Moment hierarchy for the spin-1/2 anisotropic XY model in a field on the frustrated bilayer triangular lattice, J = (1, 0.2, 0.8), η = −0.5, h = 5

Spins 1/2 with Pauli matrices X, Y, Z sit on the infinite frustrated bilayer triangular lattice. Its 2D cell has two sites (A1, A2), and A1(1,0) is A1 shifted by (1,0) cells. Each cell's 13 bonds form three symmetry classes:
class 1, J₁ = 1: A1–A1(1,0), A1–A1(0,1), A1–A1(1,−1), A2–A2(1,0), A2–A2(0,1), A2–A2(1,−1) (in a layer, making separate nets)
class 2, J₂ = 0.2: A1–A2 (rungs, making dimers)
class 3, J₃ = 0.8: A1–A2(1,0), A1–A2(−1,0), A1–A2(0,1), A1–A2(0,−1), A1–A2(1,−1), A1–A2(−1,1) (diagonals between the layers, making a connected net)
H = Σ J (XᵢXⱼ + η YᵢYⱼ) − h Σ Zᵢ counts each bond once, with η = −0.5 and h = 5. Bound the ground-state energy per site, e.

Bounds and proved ranges are rounded outwards (lower ends down, upper ends up), and the levels in the term-by-term sum down. Gaps and percentages come from the printed numbers.

Let x₁, x₂, x₃ be the means of ⟨XX⟩ over each class, y₁, y₂, y₃ those of ⟨YY⟩ over each class and m that of ⟨Z⟩ over the sites. Then e = 3x₁ + 0.1 x₂ + 2.4 x₃ − 1.5 y₁ − 0.05 y₂ − 1.2 y₃ − 5m. Let each bond take the field (5/11)|J| from each end. One bond splits into blocks with ZZ = −1 and 1, with levels −0.5, 0.5, ±√(1.5² + (10/11)²) in class 1; −0.1, 0.1, ±√(0.3² + (2/11)²) in class 2; −0.4, 0.4, ±√(1.2² + (8/11)²) in class 3. Term by term, e ≥ −3 × 1.754 − (1/2) × 0.3508 − 3 × 1.4032 = −9.6470.

Any state bounds e from above. These repeat a unit along the given cell vectors, perhaps with commuting or disjoint gates on top, so that interval arithmetic can evaluate them on the infinite lattice.
optimized unit | repeated by | e ≤
two unentangled spins | (1,0) (0,1) | −5.0227
two spins with 13 commuting gates exp(−iθSᶻSᶻ), one a bond, in local axes | (1,0) (0,1) | −5.4456
one 14-site cluster | (2,−3) (1,2) | −5.2845
one 14-site cluster joined by two 4-site and two 3-site gates | (2,−3) (1,2) | −5.3930

The matrix ⟨P†Q⟩ over any list of operators is positive semidefinite in every state. A ground state averaged over symmetries keeps its energy, so entries can be equated under translations and 24 point operations, and many vanish or coincide by spin symmetries and time reversal. Optimizing over the remaining entries, or moments, is a semidefinite program, whose dual certificate is verified in interval arithmetic. The list is centred on A1, with 1 included, and reach is the sum of an operator's sites' distances from the centre, in bonds. For example, with A1, A1(1,0), A2, A2(1,0) as sites 0 to 3, the matrix's real part includes
P \ Q | X₀ | X₁ | X₂ | iZ₀Y₂ | iZ₀Y₃
X₀ | 1 | x₁ | x₂ | y₂ | y₃
X₁ | x₁ | 1 | x₃ | 0 | 0
X₂ | x₂ | x₃ | 1 | −⟨Z₀Z₂⟩ | 0
iZ₀Y₂ | y₂ | 0 | −⟨Z₀Z₂⟩ | 1 | y₁
iZ₀Y₃ | y₃ | 0 | 0 | y₁ | 1

rung | operators added (how many) | moments | e ≥ | relative gap to −5.4456 | seconds
1 | X, Y, Z to reach 1 (42); H's own bond strings to reach 1 (26) | 50 | −5.5905 | 2.7% | <0.1
2 | X, Y, Z to reach 3 (222); H's own bond strings to reach 2 (110) | 379 | −5.5423 | 1.8% | 1
3 | other Pauli strings on bonds to reach 1 (91) | 689 | −5.4973 | 0.95% | 2
4 | X, Y, Z to reach 5 (546); H's own bond strings to reach 3 (254) | 1770 | −5.4952 | 0.91% | 17

Starting from rung 3's −5.4973, each group of operators is either dropped or extended by one shell, and the extensions' gains were used to choose rung 4:
operators | e ≥ if dropped | next reach (how many) | moments | e ≥ if extended
X, Y, Z | −5.5745 | 4 (366) | 966 | −5.4956
H's own bond strings | −5.4978 | 3 (254) | 1145 | −5.4973
other Pauli strings on bonds | −5.5423 | 2 (385) | 1177 | −5.4963
Dropping X, Y, Z costs most, 0.0772 or 149% of that rung's gap. Of the extensions that were run, that of X, Y, Z gains most, 0.0017 or 3.3% of that rung's gap.

Rung 4 raises the −9.6470 found by hand to −5.4952, with a separate certificate that isn't printed. So −5.4952 ≤ e ≤ −5.4456, which is 0.4229 to 0.4725 below the unentangled state's −5.0227. Diagonalizing 16 sites with periods (3,−2) (1,2) gives an uncertified −5.4935. Minimizing and maximizing a mean under rung 3 and e ≤ −5.4456 bounds it too.
symmetry-averaged mean | rung 4, uncertified | best trial state | proved range
x₁ | −0.113 | −0.093 | −0.170 to −0.060
x₂ | 0.084 | 0.040 | −0.068 to 0.247
x₃ | −0.091 | −0.070 | not run
y₁ | 0.165 | 0.137 | not run
y₂ | 0.093 | 0.081 | not run
y₃ | 0.143 | 0.113 | not run
m | 0.905 | 0.931 | 0.811 to 0.957
XX on A1–A1(1,1) (2 steps) | 0.042 | not run | −0.032 to 0.169
XX on A1–A1(2,0) (2 steps) | 0.001 | not run | −0.082 to 0.085
XX on A1–A1(2,1) (3 steps) | −0.012 | not run | −0.088 to 0.041
XX on A1–A2(2,1) (3 steps) | −0.012 | not run | not run
XX on A1–A1(2,2) (4 steps) | 0.008 | not run | not run

At other values of h, rung 3 and a state with commuting gates, its repeating unit and angles chosen afresh for each row, give these bounds, beside some of the rung's uncertified means:
h | e ≥ | e ≤ | relative gap | m | XX on A1–A1(1,1)
2 | −3.4152 | −3.3247 | 2.7% | 0.41 | 0.14
3 | −3.9251 | −3.8223 | 2.7% | 0.61 | 0.11
4 | −4.6346 | −4.4134 | 5.0% | 0.80 | 0.07
6 | −6.4171 | −6.3857 | 0.49% | 0.93 | 0.03
7 | −7.3606 | −7.2189 | 2.0% | 0.95 | 0.02
9 | −9.2847 | −9.1745 | 1.2% | 0.97 | 0.01